Grand potential of free fermions on a three-dimensional net with coordination 3, 4, 6 and 7 at T = 1

The infinite net has sites A, B, C and D in each cell (r₁,r₂,r₃). The bonds are A–B, A–C, A–D(0,−1,0), A–D(1,−1,0), B–C, B–C(−1,0,0), C–C(0,0,1), C–D, C–D(1,0,0), D–D(0,0,1) and their translates, where a bare letter means cell 0. Spinless fermions hop with the one-particle matrix h, whose elements are −1 on every bond, with site energies 0 on A, B, D and 2 on C measured from the chemical potential. With Boltzmann's constant 1, bound W = 1/4 − T ln 2 − Ω, where Ω is the grand potential per site.

Bounds are rounded outwards (lower ones down, upper ones up), and the gaps between them come from the printed numbers. The factor by which the site weights grow is rounded up to a multiple of 1/2.

Over h's eigenvalues ε, Ω = ⟨ε⟩/2 − T⟨ln 2cosh(ε/2T)⟩. So W is the mean of g(x) = ln cosh((1/2)√x) over the spectrum of x = h². As a sum of T ln(1 + x/ν²) over Matsubara frequencies ν, g has derivatives of alternating sign. The absolute entries of h map the site weights (2, 2, 5, 3) to (13, 12, 32, 20), at most 7 times as much, so x ≤ 49.

Summing the squares in a row of hᵏ gives the diagonal of h²ᵏ.
At A, h²: 4×1² = 4; h⁴: 4² + 2² + 16×1² = 36; h⁶: 12² + 2×10² + 4×4² + 7×3² + 15×2² + 27×1² = 558; h⁸: 44² + 36² + 2×28² + 27² + 2×25² + 22² + 4×21² + 20² + 16² + 2×15² + 13² + 2×12² + 8² + 2×7² + 11×6² + 9×5² + 8×4² + 18×3² + 29×2² + 39×1² = 11818.
At B, h²: 3×1² = 3; h⁴: 3² + 2×2² + 13×1² = 30; h⁶: 14² + 12² + 5×4² + 5×3² + 13×2² + 25×1² = 542; h⁸: 44² + 40² + 3×33² + 30² + 2×29² + 24² + 22² + 3×16² + 13² + 11² + 2×10² + 9² + 7² + 12×6² + 7×5² + 8×4² + 18×3² + 23×2² + 32×1² = 12854.
At C, h²: 2² + 7×1² = 11; h⁴: 11² + 2×4² + 10×2² + 15×1² = 208; h⁶: 38² + 2×27² + 2×20² + 14² + 2×12² + 2×7² + 6×6² + 4×5² + 5×4² + 11×3² + 15×2² + 19×1² = 4858.
At D, h²: 6×1² = 6; h⁴: 6² + 9×2² + 14×1² = 86; h⁶: 2×20² + 2×13² + 2×10² + 4×6² + 4×5² + 3×4² + 7×3² + 20×2² + 21×1² = 1794.

For k = 0, 1, …, the moments mₖ = ⟨xᵏ⟩ begin 1, 6, 90, 1938, 49232, 2736297/2, 40212396, 2455685629/2. The means of (49 − x)xᵏ begin 43, 204, 2472, 45730, 2088439/2, 53653761/2.

A Gauss, Radau or Lobatto rule replaces the spectrum by a few weighted nodes with the same moments up to order K, fixing none, one or both ends of x's range as nodes. The others are the roots of a polynomial that is orthogonal under the weight which vanishes at those ends. The rule integrates a Hermite interpolant of g, whose remainder has one sign, so rules with a node at 0 give lower bounds and the others upper bounds.
K = 1: Lobatto gives (43/49) g(0) + (6/49) g(49), so W ≥ 0.343.
   Gauss gives g(6), so W ≤ 0.615.
K = 2: Radau gives (3/5) g(0) + (2/5) g(15), so W ≥ 0.505.
   Radau gives 0.9716 g(204/43) + (54/1903) g(49) ≈ 0.489 + 0.080, so W ≤ 0.569.
K = 3: Lobatto gives (55/103) g(0) + 0.45645 g(206/17) + (2/209) g(49) ≈ 0 + 0.4919 + 0.0269, so W ≥ 0.518.
   Gauss, from the roots of 9x² − 233x + 588, gives 0.8434 g(2.834) + 0.1566 g(23.06) ≈ 0.269 + 0.269, so W ≤ 0.538.
K = 4: Radau, from the roots of 294x² − 10081x + 56253, gives 0.3951 g(0) + 0.5182 g(7.015) + 0.086708 g(27.274) ≈ 0 + 0.36248 + 0.16678, so W ≥ 0.5292.
   Radau, from the roots of 32340x² − 731051x + 1609068, gives 0.8052 g(2.471) + 0.19170 g(20.134) + 0.003070 g(49) ≈ 0.2267 + 0.2994 + 0.0086, so W ≤ 0.5347.
K = 5: Lobatto, from the roots of x² − 31.07x + 152.3, gives 0.3595 g(0) + 0.53093 g(6.099) + 0.10844 g(24.97) + 0.0011032 g(49) ≈ 0 + 0.3307 + 0.1965 + 0.0031, so W ≥ 0.5303.
   Gauss, from the roots of 266724x³ − 11890947x² + 122104715x − 179354172, gives 0.69467088 g(1.7579353) + 0.253572818 g(12.6968104) + 0.05175630 g(30.12672) ≈ 0.14262448 + 0.28309732 + 0.10637823, so W ≤ 0.5322.

Gaps are relative to the last row's midpoint, W ≈ 0.531, and some odd K are skipped.
K | W ≥ | W ≤ | gap/W
6 | 0.53125 | 0.53182 | 0.11%
7 | 0.53134 | 0.53153 | 0.036%
8 | 0.531434 | 0.531497 | 0.012%
10 | 0.5314560 | 0.5314633 | 0.0014%
12 | 0.53145844 | 0.53145930 | 0.00016%
13 | 0.53145858 | 0.53145889 | 5.8×10⁻⁵%
These rules and 14 exact moments took 0.6 s. The high-temperature series begins 3/4 − 15/32 + 323/480 − 52309/40320 ≈ −0.3432, with growing terms from the second on. At K = 8, knowing only x ≤ 98 gives W ≤ 0.531512, and having no ceiling W ≤ 0.531529, which multiply the gap by 1.2 and 1.5.

Now reverse the hopping's sign on the A–C bonds.
At A, h²: 4×1² = 4; h⁴: 4² + 3² + 2² + 15×1² = 44; h⁶: 16² + 2×10² + 8² + 3×5² + 6×4² + 6×3² + 15×2² + 25×1² = 830.
At B, h²: 3×1² = 3; h⁴: 2×3² + 2×2² + 12×1² = 38; h⁶: 16² + 14² + 8² + 6² + 3×5² + 5×4² + 5×3² + 12×2² + 22×1² = 822.
At C, h²: 2² + 7×1² = 11; h⁴: 11² + 2×4² + 2×3² + 10×2² + 13×1² = 224; h⁶: 42² + 2×27² + 2×20² + 2×16² + 14² + 2×9² + 6×6² + 9×5² + 6×4² + 8×3² + 15×2² + 17×1² = 5578.
At D, h²: 6×1² = 6; h⁴: 6² + 9×2² + 14×1² = 86; h⁶: 2×20² + 2×13² + 2×10² + 4×6² + 5×5² + 5×4² + 9×3² + 20×2² + 18×1² = 1866.
The moments become 1, 6, 98, 2274, 62064, 3712737/2, …, first differing at m₂. With the same K for both models, it takes K = 4 to prove that this raises Ω, by W ≤ 0.5246 against the old bound, W ≥ 0.5292.